A donor in a flat parabolic dot and a perpendicular magnetic field

The confinement has ω_x = 1 and ω_y = 4, and B = 1 lies along z. In effective atomic units and without spin, H = ½(p + A)² + ½x² + 8y² − 1/r, with A = (−0.8y, 0.2x). Enclose E, the lowest level with even parity under (x, y) → (−x, −y), in the 2D continuum.

Bounds, including intermediate ones, are rounded outwards (lower ones down, upper ones up). Gaps and percentages come from the printed numbers.

Expanded, H = H₀ − 1/r with H₀ = ½p² + 0.52x² + 8.32y² + 0.2x p_y − 0.8y p_x. Its normal modes have Ω⁴ − 18Ω² + 16 = 0, or Ω = 0.9684 and 4.131. So its spectrum in the sector starts at E₀ ≈ 2.550.

By the diamagnetic inequality, 0.405(p + A)² − 1/r ≥ −2/0.81. The rest of H is at least 1.093, so E ≥ −1.377. Giving 0.405p² to the attraction puts its level n = 1/2 at −2/0.81. Then H₀ − 0.405p² has Ω⁴ − 3.6792Ω² + 0.3974 = 0, or Ω = 0.3337 and 1.889, so it's at least 1.111. Together, E ≥ −1.359. From above, the trial function e^(−λr) with n, m = 1/2, 0 has ⟨H⟩ = 0.5λ² − 2λ + 6.63/λ², and λ = 2.7 gives E ≤ −0.845.

To prove E ≥ ε, show that H − ε has no negative eigenvalue. For a share t of the kinetic energy, write H − ε = [t(p² + λ²)/2 − 1/r] + W. The bracket is diagonal in the Sturmians, which are Coulomb functions with the common exponent λ and ⟨1/r⟩ = 1. Its entries are tλn − 1, with n = radial nodes + |m| + ½, so only the first few are negative. If W ≥ 0, then W ≥ WP(PWP)⁻¹PW for any projector P (Aronszajn), and with P on a few Sturmians that leaves a finite matrix. For one function φ, with w = ⟨s, Wφ⟩ on each Sturmian s, the determinant changes sign, so that one negative eigenvalue is lifted, if ⟨φ, Wφ⟩ + Σw²/(tλn − 1) < 0. Sturmians left out of a table have w = 0.

Take t = 0.48, λ = 3.5 and ε = −1.112. Then H₀ − 0.24p² has Ω⁴ − 9.5136Ω² + 4.0128 = 0, or Ω = 0.66511 and 3.0118, so it's at least 1.8384. That is at least ε + tλ²/2 = 1.828, so W ≥ 0. For the single Sturmian φ with n, m = 1/2, 0,
  Wφ = [0.91/r − 5.013 + 0.52x² + 8.32y² + 0.2x p_y − 0.8y p_x]φ.
The table has each operator's element between s and φ at λ = 1. By scaling, w is their sum with the weights −5.013/3.5 ≈ −1.43229, 0.52/3.5³ ≈ 0.0121283, 8.32/3.5³ ≈ 0.194052, 0.2/3.5 ≈ 0.0571429 and −0.8/3.5 ≈ −0.228571, plus 0.91 for s = φ.
s (n, m) | overlap | x² | y² | x p_y | y p_x | w | tλn − 1 | w²/(tλn − 1)
1/2, 0 | 1/2 | 3/8 | 3/8 | 0 | 0 | 0.27117 | −0.16 | −0.45958
3/2, 0 | −1/2 | −9/8 | −9/8 | 0 | 0 | 0.48419 | 1.52 | 0.15424
5/2, 0 | 0 | 9/8 | 9/8 | 0 | 0 | 0.23195 | 3.2 | 0.016813
5/2, 2 | 0 | 5√6/16 | −5√6/16 | √6/8 | √6/8 | −0.19175 | 3.2 | 0.011490
5/2, −2 | 0 | 5√6/16 | −5√6/16 | −√6/8 | −√6/8 | −0.086767 | 3.2 | 0.00235
7/2, 0 | 0 | −3/8 | −3/8 | 0 | 0 | −0.077318 | 4.88 | 0.00123
7/2, 2 | 0 | −√30/16 | √30/16 | 0 | 0 | 0.062277 | 4.88 | 7.95e-4
7/2, −2 | 0 | −√30/16 | √30/16 | 0 | 0 | 0.062277 | 4.88 | 7.95e-4
The last column and ⟨φ, Wφ⟩ = 0.27117 add up to −7.0e-4 < 0. That lifts the bracket's only negative entry, so E ≥ −1.112.

A mixture φ = Σ c·s does better, at t = 0.75, λ = 2.5 and ε = −1.09. Then H₀ − 0.375p² has Ω⁴ − 4.74Ω² + 0.7744 = 0, or Ω = 0.41162 and 2.1379, so it's at least 1.2747. That covers ε + tλ²/2 = 1.25375. With ⟨X⟩ for ⟨s, Xφ⟩ at λ = 2.5,
  w = ⟨s, Wφ⟩ = 0.625·n·c − 2.035⟨1⟩ + 0.52⟨x²⟩ + 8.32⟨y²⟩ + 0.2⟨x p_y⟩ − 0.8⟨y p_x⟩.
s (n, m) | c | ⟨1⟩ | ⟨x²⟩ | ⟨y²⟩ | ⟨x p_y⟩ | ⟨y p_x⟩ | w | tλn − 1 | w²/(tλn − 1)
1/2, 0 | 10 | 1.800 | 0.1680 | 0.1680 | 0 | 0 | 0.9471 | −0.0625 | −14.35
3/2, 0 | 1 | −1.400 | −0.4080 | −0.4080 | 0 | 0 | 0.1798 | 1.8125 | 0.018
5/2, 0 | 0 | −0.4000 | 0.2160 | 0.2160 | 0 | 0 | 2.723 | 3.6875 | 2.011
5/2, 2 | 0 | 0 | 0.2449 | −0.2449 | 0.9798 | 0.9798 | −2.498 | 3.6875 | 1.692
5/2, −2 | 0 | 0 | 0.2449 | −0.2449 | −0.9798 | −0.9798 | −1.322 | 3.6875 | 0.4739
7/2, 0 | 0 | 0 | 0.1200 | 0.1200 | 0 | 0 | 1.061 | 5.5625 | 0.2024
7/2, 2 | 0 | 0 | 0.02191 | −0.02191 | 0.2739 | 0.2739 | −0.3352 | 5.5625 | 0.020
7/2, −2 | 0 | 0 | 0.0219089 | −0.0219089 | −0.273861 | −0.273861 | −0.006573 | 5.5625 | 7.8e-6
9/2, 0 | 0 | 0 | −0.09600 | −0.09600 | 0 | 0 | −0.8486 | 7.4375 | 0.09682
9/2, 2 | 0 | 0 | −0.07589 | 0.07589 | 0 | 0 | 0.5919 | 7.4375 | 0.047
9/2, −2 | 0 | 0 | −0.07589 | 0.07589 | 0 | 0 | 0.5919 | 7.4375 | 0.047
Here Σ cw = 9.651 and the last column sums to −9.742. Their total is negative, so E ≥ −1.09.

Now P takes all Sturmians with n ≤ N. The upper bound is Rayleigh–Ritz's in the same shells, with its own λ, and both are checked in interval arithmetic.
N | functions | λ | t | lower | upper | gap/binding | seconds, given λ
1/2 | 1 | 3.5 | 0.48 | −1.111 | −0.84 | 0.075 | 0.01
3/2 | 2 | 4.5 | 0.315 | −1.093 | −0.966 | 0.035 | 0.02
5/2 | 5 | 3.5 | 0.476 | −1.0704 | −1.049 | 0.0059 | 0.02
9/2 | 13 | 4 | 0.3835 | −1.06626 | −1.0646 | 4.6e-4 | 0.02
13/2 | 25 | 6 | 0.1869 | −1.065783 | −1.065612 | 4.7e-5 | 0.03
19/2 | 50 | 6 | 0.1869 | −1.0656864 | −1.0656817 | 1.3e-6 | 0.04
27/2 | 98 | 6 | 0.18 | −1.065683123 | −1.065683057 | 1.8e-8 | 0.03
λ and t are only roughly tuned in each row, so a row can do worse than an earlier bound. With E₀ ≈ 2.5495097568, the binding energy obeys 3.615192813 ≤ E₀ − E ≤ 3.615192880, and relative gaps use its lower end. The earlier lower bounds fall short of the best upper one by 8.6% (diamagnetic inequality), 8.1% (shared kinetic energy), 1.3% (one-function projection) and 0.67% (mixture). For a host like ZnSe (mass 0.16, permittivity 9) the energy unit is 53.8 meV, so this level lies about 194 meV below E₀ at 74.3 T.

Perturbation theory from −2 adds 1.6575 at first order, and −3.033 (|m| = 0) and −1.279 (|m| = 2) at second order. Its total, −4.65, is below the best lower bound by 99.1% of the binding energy.

Keeping only the lowest angular momenta, at N = 13/2 and the same λ, with t searched afresh:
max abs(m) | its weight in ψ at N = 27/2 (uncertified) | lower | upper
0 | 0.9898 | −1.085 | −0.986
2 | 0.0099 | −1.06655 | −1.0622
4 | 2.5e-4 | −1.06582 | −1.06545

The best Ritz function's moments (uncertified), with the first trial's in brackets, are ⟨1/r⟩ ≈ 4.94 (5.40), ⟨x²⟩ ≈ 0.122 (0.103), ⟨y²⟩ ≈ 0.0773 (0.103) and ⟨L_z⟩ ≈ 0.00804 (0).

Varying B:
B | E₀ | binding at least | at most
0.35 | 2.506 | 3.5925 | 3.5927
0.7 | 2.524 | 3.6020 | 3.6023
1 | 2.550 | 3.6151 | 3.6152
1.4 | 2.596 | 3.6392 | 3.6395

The sector's lowest level of H + gy² is concave in g, and its slope is the mean ⟨y²⟩. So the chords between lower bounds at ±g and E ≤ −1.065683057 enclose that mean.
g | lower at g | lower at −g | mean ≥ | ≤
0.1 | −1.057972609 | −1.073424705 | 0.07710 | 0.07742
0.01 | −1.064910681 | −1.066455876 | 0.077237 | 0.077282
0.002 | −1.065528610 | −1.065837649 | 0.077223 | 0.077296